Two strictly correlated electrons in a dot of 16 squares

In the continuous plane, the density ρ is constant on unit squares, listed with their lowest corners: A (0,0) 0.1, B (1,0) 0.1, C (2,0) 0.1, D (0,1) 0.1, E (1,1) 0.1, F (2,1) 0.1, G (3,1) 0.1, H (0,2) 0.1, J (1,2) 0.1, K (2,2) 0.1, L (3,2) 0.1, M (0,3) 0.2, P (1,3) 0.2, Q (2,3) 0.1, R (0,4) 0.2, Y (1,4) 0.2. Pairs at distance d repel with w = 1/d. V is the least mean repulsion of any plan, a joint distribution of the 2 positions with density ρ.

Bounds on V are rounded outwards (lower ones down, upper ones up). Gaps come from the printed numbers.

With ∫rρ = (3.1, 5.3) and ∫r²ρ ≈ 24.73, the mean d² of a pair is at most 2(24.73 − 37.7/2) ≈ 11.8, which would need a fixed centre of mass. As w is falling and convex in d², V ≥ 0.291.

A plan on cell centres becomes a continuous one, with the same distances, when all particles slide together across their cells. This one gives V ≤ 0.334:
probability | cells | d² | repulsion, rounded
0.1 | AP | 10 | 0.316
0.1 | BY | 16 | 0.250
0.1 | CP | 10 | 0.316
0.1 | DQ | 8 | 0.354
0.1 | EY | 9 | 0.333
0.1 | FM | 8 | 0.354
0.1 | GM | 13 | 0.277
0.1 | HL | 9 | 0.333
0.1 | JR | 5 | 0.447
0.1 | KR | 8 | 0.354

For a lower bound, take any plan and round each coordinate up or down at random, independently and without bias, to a mesh of spacing h. That adds a variance of h²/6 on average, so if w″ ≤ κ the repulsion rises by at most κh²/6 for each pair and axis, or κh²/3 in all. Lowering 1/d to (3c² − d²)/(2c³) for d < c makes κ = 2/c³. Whatever the plan, each cell's weight goes equally to its corners, giving node occupations m. So for any potential u on the nodes, the rounded plan costs at least the mesh bound, Σmu + min(repulsion − Σu), minimized over all their configurations. For h = 1 and c = 3.2, with an optimal u rounded:
y = 0, x = 0, 1, 2, 3: m = 0.025, 0.05, 0.05, 0.025; u = 0.007, 0.026, 0.019, 0
y = 1, x = 0, 1, 2, 3, 4: m = 0.05, 0.1, 0.1, 0.075, 0.025; u = 0.061, 0.1, 0.093, 0.054, 0
y = 2, x = 0, 1, 2, 3, 4: m = 0.05, 0.1, 0.1, 0.1, 0.05; u = 0.1, 0.174, 0.161, 0.112, 0.039
y = 3, x = 0, 1, 2, 3, 4: m = 0.075, 0.15, 0.125, 0.075, 0.025; u = 0.115, 0.189, 0.176, 0.128, 0.046
y = 4, x = 0, 1, 2, 3: m = 0.1, 0.2, 0.125, 0.025; u = 0.076, 0.135, 0.128, 0.085
y = 5, x = 0, 1, 2: m = 0.05, 0.1, 0.05; u = 0.028, 0.062, 0.054
Rounded down, Σmu is 0.2132 and the minimum is 0.0875, with particles at (2, 1) and (1, 5).

Finer meshes, with upper bounds from sliding plans across cells of side h (the best of which stands for V in gap/V), give
h | nodes | c | mesh bound | κh²/3, rounded up | V ≥ | V ≤ | gap/V | time
1 | 26 | 3.2 | 0.300 | 0.021 | 0.279 | 0.334 | 17% | 0.01 s
1/2 | 83 | 3 | 0.3102 | 0.0062 | 0.3040 | 0.3214 | 5.5% | 0.02 s
1/3 | 172 | 2.9 | 0.3129 | 0.0031 | 0.3098 | 0.3192 | 3.0% | 0.05 s
1/4 | 293 | 2.9 | 0.3134 | 0.0018 | 0.3116 | 0.3184 | 2.1% | 0.1 s
1/6 | 631 | 2.8 | 0.3150 | 0.0009 | 0.3141 | 0.3178 | 1.2% | 0.5 s
1/8 | 1097 | 2.8 | 0.31515 | 0.00048 | 0.31467 | 0.31755 | 0.91% | 2 s

Averages over the finest plan (uncertified):
one electron in | its partner's position | distance
A, around (0.5, 0.5) | (1.9, 3.4) | 3.2
B, around (1.5, 0.5) | (1.5, 3.8) | 3.4
C, around (2.5, 0.5) | (1.1, 3.6) | 3.4
D, around (0.5, 1.5) | (2.2, 3.9) | 3.0
E, around (1.5, 1.5) | (1.2, 4.6) | 3.2
F, around (2.5, 1.5) | (0.6, 4.2) | 3.3
G, around (3.5, 1.5) | (0.8, 3.3) | 3.3
H, around (0.5, 2.5) | (3.2, 3.1) | 3.0
J, around (1.5, 2.5) | (1.4, 3.6) | 2.9
K, around (2.5, 2.5) | (0.1, 3.8) | 2.9
L, around (3.5, 2.5) | (0.5, 2.9) | 3.1
M, around (0.5, 3.5) | (3.1, 1.8) | 3.3
P, around (1.5, 3.5) | (1.6, 0.4) | 3.3
Q, around (2.5, 3.5) | (0.3, 1.6) | 3.0
R, around (0.5, 4.5) | (2.1, 2.0) | 3.1
Y, around (1.5, 4.5) | (1.3, 1.4) | 3.2